Ising model on the breathing kagome lattice, with J₁, J₂, J₃, J₅ and h

The infinite breathing kagome lattice has sites (0,0), (2,0), (0,2), repeated with periods (5,0) and (0,5), with metric R² = x² + xy + y². Each site has a spin σ = ±1, and H = Σ J σᵢσⱼ − Σ h σᵢ, counting each pair once, with couplings labelled by symmetry class.

class | R² | example | pairs per site
1 | 4 | (0,0) to (2,0) | 1
2 | 9 | (−3,0) to (0,0) | 1
3 | 19 | (−3,0) to (0,2) | 2
5 | 39 | (0,0) to (5,2) | 2

Bound the ground-state energy per site, E₀, for (J₁, J₂, J₃, J₅, h) = (3, −1, −1, 1, 2), (−3, 1, 2, 1, 1), (3, −2, 1, 1, 2), (3, −2, 1, 1, 7), (20, 12, 1, −4, 51) and (3, 3, 2, −2, 1).

With spatial averages M = ⟨σ⟩ and C = ⟨σᵢσⱼ⟩, the energy per site is E = J₁C₁ + J₂C₂ + 2J₃C₃ + 2J₅C₅ − hM. An inequality that holds in every state of a small cluster can be averaged over all the cluster's symmetry images. That makes it a linear constraint on these moments in any configuration, periodic or not. Below, a, b, c, … are the values on a cluster's sites, in order, and brackets give the classes of their pairs. Each step adds a constraint that the last optimum violates, and minimizes E again. The steps were picked from a wider search, with the final certificate known.

For (3, −1, −1, 1, 2), E = −2M + 3C₁ − C₂ − 2C₃ + 2C₅. Term by term, E ≥ −10 at the moments (M, C₁, C₂, C₃, C₅) = (1, −1, 1, 1, −1).
On the pair a (0,0), b (5,2) [in class 5], L₁ = ⟨(1−a)(1−b)⟩ = 1 − 2M + C₅ ≥ 0. It was −2 at the last optimum; now linear programming gives E ≥ −8 at (0, −1, 1, 1, −1).
On the triangle a (−3,0), b (0,0), c (0,2) [bc in class 1; ab in 2; ac in 3], ⟨(b+c−a)²⟩ = 3 + 2C₁ − 2C₂ − 2C₃ ≥ 1, as the sum is odd, so L₂ = 1 + C₁ − C₂ − C₃ ≥ 0. It was −2; now E ≥ −6 at (0, −1, −1, 1, −1).
On (0,0), (2,0), (0,2) [all pairs in class 1], (a+b+c)² ≥ 1 gives L₃ = 1 + 3C₁ ≥ 0. It was −2; now E ≥ −14/3 at (0, −1/3, −1/3, 1, −1).
On (0,0), (2,0), (5,2) [ab in 1; bc in 3; ac in 5], (a−b+c)² ≥ 1 gives L₄ = 1 − C₁ − C₃ + C₅ ≥ 0. It was −2/3; now E ≥ −4 at (1/3, −1/3, −1/3, 1, −1/3).
The certificate is E + 4 = L₁ + L₂ + L₃ + L₄, in which no term is negative. From above, a search of periodic cells suggests σ = −1 only where x − y ≡ 0, 7, 8 mod 15 (9-site cell). Per cell 6 of 9, 6 of 9, 0 of 18 and 12 of 18 pairs are antiparallel, which matches the optimum, so E₀ = −4.
Relative to the ordering energy (a uniformly random configuration’s energy minus this one’s), 4, the gap went 150%, 100%, 50%, 17%, 0, and dropping one constraint reopens it to 50% (L₁), 33% (L₂), 50% (L₃) or 17% (L₄). For general couplings the multipliers are h/2 on L₁, −J₂ on L₂, (2J₁ + 2J₂ + 4J₅ − h)/6 on L₃, (4J₅ − h)/2 on L₄ and (2J₂ − 4J₃ − 4J₅ + h)/2 on (1 − C₃). Varying h alone, the proof holds for 2 ≤ h ≤ 4.

For (−3, 1, 2, 1, 1), E = −M − 3C₁ + C₂ + 4C₃ + 2C₅. With L₁ to L₄, E ≥ −10 at (0, 1, −1, −1, −1).
On (5,0), (0,2), (2,5) [all pairs in class 3], (a+b+c)² ≥ 1 gives L₅ = 1 + 3C₃ ≥ 0. It was −2; now E ≥ −19/3 at (1/3, 1, −1, −1/3, −1/3).
On the sites of L₂, (a+b−c)² ≥ 1 gives L₆ = 1 − C₁ + C₂ − C₃ ≥ 0. It was −2/3; now E ≥ −17/3 at (1/3, 1, −1/3, −1/3, −1/3).
The certificate is E + 17/3 = (1/2)L₁ + (3/2)L₄ + (13/6)L₅ + L₆ + (1/2)(1 − C₁). Take σ = −1 only where x − y ≡ 0, 2, 13 mod 15 (9-site cell). Per cell 0 of 9, 6 of 9, 12 of 18 and 12 of 18 pairs are antiparallel, which matches the optimum, so E₀ = −17/3.
Relative to the ordering energy, 17/3, the gap went 76%, 12%, 0, and dropping one constraint reopens it to 12% (L₁), 18% (L₄), 76% (L₅) or 12% (L₆). The simpler choice of σ = −1 only where y ≡ 2 mod 5 (3-site cell) has moments (1/3, −1/3, −1/3, −1/3, −1/3), so the certificate's nonzero terms are L₄ = 4/3, L₆ = 4/3 and 1 − C₁ = 4/3, and it lies (3/2)·(4/3) + 4/3 + (1/2)·(4/3) = 4 above the lower bound.

For (3, −2, 1, 1, 2), E = −2M + 3C₁ − 2C₂ + 2C₃ + 2C₅. With L₁ to L₆, E ≥ −17/3 at (0, −1/3, 1, −1/3, −1).
On (2,−5), (−5,0), (0,2) [all pairs in class 5], (a+b+c)² ≥ 1 gives L₇ = 1 + 3C₅ ≥ 0. It was −2; now E ≥ −5 at (1/3, −1/3, 1, −1/3, −1/3).
On a (0,0), b (2,0), c (0,2), d (5,2), e (2,5) [ab, ac, bc in 1; de in 2; bd, ce in 3; be, cd in a further class 4′, with R² = 25; ad, ae in 5], ⟨(2a+2b+c+2d−e−1)²⟩ = 15 − 12M + 16C₁ − 4C₂ + 6C₃ + 4C₅ ≥ 1, so L₈ = 7 − 6M + 8C₁ − 2C₂ + 3C₃ + 2C₅ ≥ 0. It was −4/3; now E ≥ −41/9 at (1/9, −1/3, 1, −1/3, −1/3).
On a (5,−3), b (0,0), c (2,0), d (5,0), e (5,2), f (0,5), g (2,5) [bc, de, fg in 1; ac, ad, cd, eg in 2; ab, ce, cf, dg, ef in 3; ae, bd, bf in a further class 4, with R² = 25; cg, df in 4′; be, bg in 5; af, ag in a further class 6, with R² = 49], ⟨(b+c+d+2e+f−a−g−1)²⟩ = 11 − 8M + 4C₁ − 6C₂ + 6C₃ + 2C₅ ≥ 1, so L₉ = 5 − 4M + 2C₁ − 3C₂ + 3C₃ + C₅ ≥ 0. It was −4/9; now E ≥ −13/3 at (0, −1/3, 1, −1/3, −1/3).
The certificate is E + 13/3 = (2/3)L₃ + (1/6)L₅ + (1/2)L₇ + (1/2)L₉ + (1/2)(1 − C₂). Take σ = −1 only where y ≡ 0, 7 mod 10 (6-site cell). Per cell 4 of 6, 0 of 6, 8 of 12 and 8 of 12 pairs are antiparallel, which matches the optimum, so E₀ = −13/3.
Relative to the ordering energy, 13/3, the gap went 31%, 15%, 5.1%, 0, and dropping one constraint reopens it to 3.1% (L₃), 7.7% (L₅), 23% (L₇) or 5.1% (L₉). As M = (1/6)L₃ + (1/4)L₅ + (1/12)L₇ − (1/4)L₉ + (3/4)(1 − C₂), any configuration within ε of E₀ has −(1/2)ε ≤ M ≤ (3/2)ε.

For (3, −2, 1, 1, 7), E = −7M + 3C₁ − 2C₂ + 2C₃ + 2C₅. With L₁ to L₉, E ≥ −278/41 at (1, −11/41, 25/41, 5/41, 1).
On (0,0), (2,0) [in class 1], L₁₀ = ⟨(1−a)(1−b)⟩ = 1 − 2M + C₁ ≥ 0. It was −52/41; now E ≥ −23/4 at (7/20, −3/10, 4/5, −1/10, −3/10).
On the sites of L₈, ⟨(a+2b+c+2d−e−2)²⟩ = 15 − 20M + 10C₁ − 4C₂ + 6C₃ + 2C₅ ≥ 1, so L₁₁ = 7 − 10M + 5C₁ − 2C₂ + 3C₃ + C₅ ≥ 0. It was −1/5; now E ≥ −392/69 at (1/3, −19/69, 19/23, −7/69, −1/3).
On (−3,0), (0,0), (2,0) [bc in 1; ab in 2; ac in 4], (b+c−a)² ≥ 1 gives 1 + C₁ − C₂ − C₄ ≥ 0. On a (2,−5), b (−5,0), c (0,0), d (0,2) [cd in 1; ac in 3; bc in 4; ab, ad, bd in 5], ⟨(a+b+c+d−1)²⟩ = 5 − 8M + 2C₁ + 2C₃ + 6C₅ + 2C₄ ≥ 1, so 2 − 4M + C₁ + C₃ + 3C₅ + C₄ ≥ 0. Adding these two cancels C₄ and leaves L₁₂ = 3 − 4M + 2C₁ − C₂ + C₃ + 3C₅ ≥ 0. It was −56/69; now E ≥ −11/2 at (1/2, 0, 1, 0, 0).
The certificate is E + 11/2 = (1/2)L₁ + (9/16)L₉ + (5/4)L₁₀ + (5/16)L₁₂. Take σ = −1 only at (0,−3), (−3,0), (0,0), with periods (10,0), (0,10) (12-site cell). Per cell 6 of 12, 0 of 12, 12 of 24 and 12 of 24 pairs are antiparallel, which matches the optimum, so E₀ = −11/2.
Relative to the ordering energy, 11/2, the gap went 23%, 4.5%, 3.3%, 0, and dropping one constraint reopens it to 9.1% (L₁), 1.6% (L₉) or 3.3% (L₁₂). Dropping just L₁₀ costs nothing. For general couplings the multipliers are (h − 2J₁)/2 on L₁, (12J₃ + h − 2J₁ − 4J₅)/16 on L₉, (2J₁ − 4J₃ − 4J₅ + h)/4 on L₁₀, (6J₁ − 4J₃ + 12J₅ − 3h)/16 on L₁₂ and −J₂ − 2J₃ on (1 − C₂). Varying h alone, the proof holds for 6 ≤ h ≤ 26/3.

For (20, 12, 1, −4, 51), E = −51M + 20C₁ + 12C₂ + 2C₃ − 8C₅. With L₁ to L₁₂, E ≥ −48 at (2/3, 1/3, −1, −1/3, 1).
On (−3,0), (0,0) [in class 2], L₁₃ = ⟨(1−a)(1−b)⟩ = 1 − 2M + C₂ ≥ 0. It was −4/3; now E ≥ −109/3 at (1/3, −1/3, −1/3, −1/3, 1).
On (0,0), (5,2), (2,5) [bc in 2; ab, ac in 5], (b+c−a)² ≥ 1 gives L₁₄ = 1 + C₂ − 2C₅ ≥ 0. It was −4/3; now E ≥ −31 at (1/3, −1/3, −1/3, −1/3, 1/3).
On a (2,−5), b (0,−3), c (−5,0), d (−3,0), e (0,0), f (0,2) [ab, cd, ef in 1; bd, be, de in 2; ae, bc, df in 3; ad, bf, ce in 4; ac, af, cf in 5], ⟨(a+b−c+d+2e+f−2)²⟩ = 13 − 20M + 4C₁ + 10C₂ + 4C₃ − 2C₅ ≥ 1, so L₁₅ = 6 − 10M + 2C₁ + 5C₂ + 2C₃ − C₅ ≥ 0. It was −2/3; now E ≥ −91/3 at (1/3, −1/3, −1/3, 0, 1/3).
On a (0,−3), b (−5,0), c (−3,0), d (0,0), e (0,2), add these lines, whose means follow the arrows:
  −(a + b + c + d) → −4M
  bc + de → 2C₁
  ac + ad + cd → 3C₂
  ab → C₃
  −be → −C₅
Over 2⁵ states the least sum is −3, so L₁₆ = 3 − 4M + 2C₁ + 3C₂ + C₃ − C₅ ≥ 0. It was −1/3; now E ≥ −211/7 at (3/7, −1/7, −1/7, −1/7, 3/7).
On a (0,0), b (2,0), c (5,0), d (0,2), e (5,2), f (2,5), add:
  −(b + d + e + f) − 2c → −6M
  ab + ad + bd + ce → 4C₁
  bc + ef → 2C₂
  cd + cf → 2C₃
  −(ae + af) → −2C₅
Over 2⁶ states the least sum is −4, so L₁₇ = 2 − 3M + 2C₁ + C₂ + C₃ − C₅ ≥ 0. It was −2/7; now E ≥ −89/3 at (1/3, −1/3, −1/3, 1/3, 1/3).
The certificate is E + 89/3 = (1/6)L₃ + (31/2)L₁₀ + 7L₁₃ + 3L₁₄ + 2L₁₇. Take σ = −1 only where 2x + y ≡ 0, 9 mod 10 (6-site cell). Per cell 4 of 6, 4 of 6, 4 of 12 and 4 of 12 pairs are antiparallel, which matches the optimum, so E₀ = −89/3.
Relative to the ordering energy, 89/3, the gap went 62%, 22%, 4.5%, 2.2%, 1.6%, 0, and dropping one constraint reopens it to 28% (L₁₀), 5.7% (L₁₃), 13% (L₁₄) or 1.6% (L₁₇). Dropping just L₃ costs nothing. As C₂ = −1/3 + (1/3)L₃ − L₁₀ + L₁₃, any configuration within ε of E₀ has −1/3 − (2/31)ε ≤ C₂ ≤ −1/3 + 2ε.

For (3, 3, 2, −2, 1), E = −M + 3C₁ + 3C₂ + 4C₃ − 4C₅. With L₁ to L₁₇, E ≥ −61/12 at (−1/4, −1/3, −1, −1/3, 0).
On (0,−3), (−3,0), (0,0) [all pairs in class 2], (a+b+c)² ≥ 1 gives L₁₈ = 1 + 3C₂ ≥ 0. It was −2; now E ≥ −43/9 at (1/9, −1/3, −1/3, −1/3, 1/3).
On a (0,0), b (2,0), c (5,0), d (0,2), e (5,2), f (0,5), g (2,5), add:
  −2(b + c + d + e + f + g) → −12M
  3(ab + ad) + 2(bd + ce + fg) → 12C₁
  2(bc + df + eg) → 6C₂
  2(be + bf + cd + cg + dg + ef) → 12C₃
  −3(ae + ag) → −6C₅
  2cf − (bg + de) → 0, in class 4′
Over 2⁷ states the least sum is −12, so L₁₉ = 2 − 2M + 2C₁ + C₂ + 2C₃ − C₅ ≥ 0. It was −2/9; now E ≥ −14/3 at (0, −1/3, −1/3, −1/3, 1/3).
On a (5,−3), b (0,0), c (2,0), d (5,0), e (7,0), f (0,2), g (5,2), k (0,5), add:
  bc + bf + cf + de + dg → 5C₁
  ac + ad + cd + fk → 4C₂
  ab + ae + cg + ck + gk → 5C₃
  −(bg + ef + ek) → −3C₅
Over 2⁸ states the least sum is −5, so L₂₀ = 5 + 5C₁ + 4C₂ + 5C₃ − 3C₅ ≥ 0. It was −2/3; now E ≥ −67/15 at (1/15, −1/3, −1/15, −1/3, 7/15).
The certificate is E + 67/15 = (1/6)L₃ + (1/2)L₅ + (13/10)L₁₄ + (1/2)L₁₉ + (3/10)L₂₀. Take σ = −1 only where x − y ≡ 0, 3, 8, 12, 13, 17, 22 mod 25 (15-site cell). Per cell 10 of 15, 8 of 15, 20 of 30 and 8 of 30 pairs are antiparallel, which matches the optimum, so E₀ = −67/15.
Relative to the ordering energy, 67/15, the gap went 14%, 7.0%, 4.5%, 0, and dropping one constraint reopens it to 4.0% (L₃), 21% (L₅), 33% (L₁₄), 2.0% (L₁₉) or 4.5% (L₂₀). The simpler choice of σ = −1 only where x − y ≡ 0, 3, 8, 12, 17 mod 20 (12-site cell) has moments (1/6, −1/3, 1/3, −1/3, 2/3), so the certificate's nonzero term is L₂₀ = 1, and it lies (3/10)·1 = 3/10 above the lower bound.

The searches whose results were kept took 0.8 s.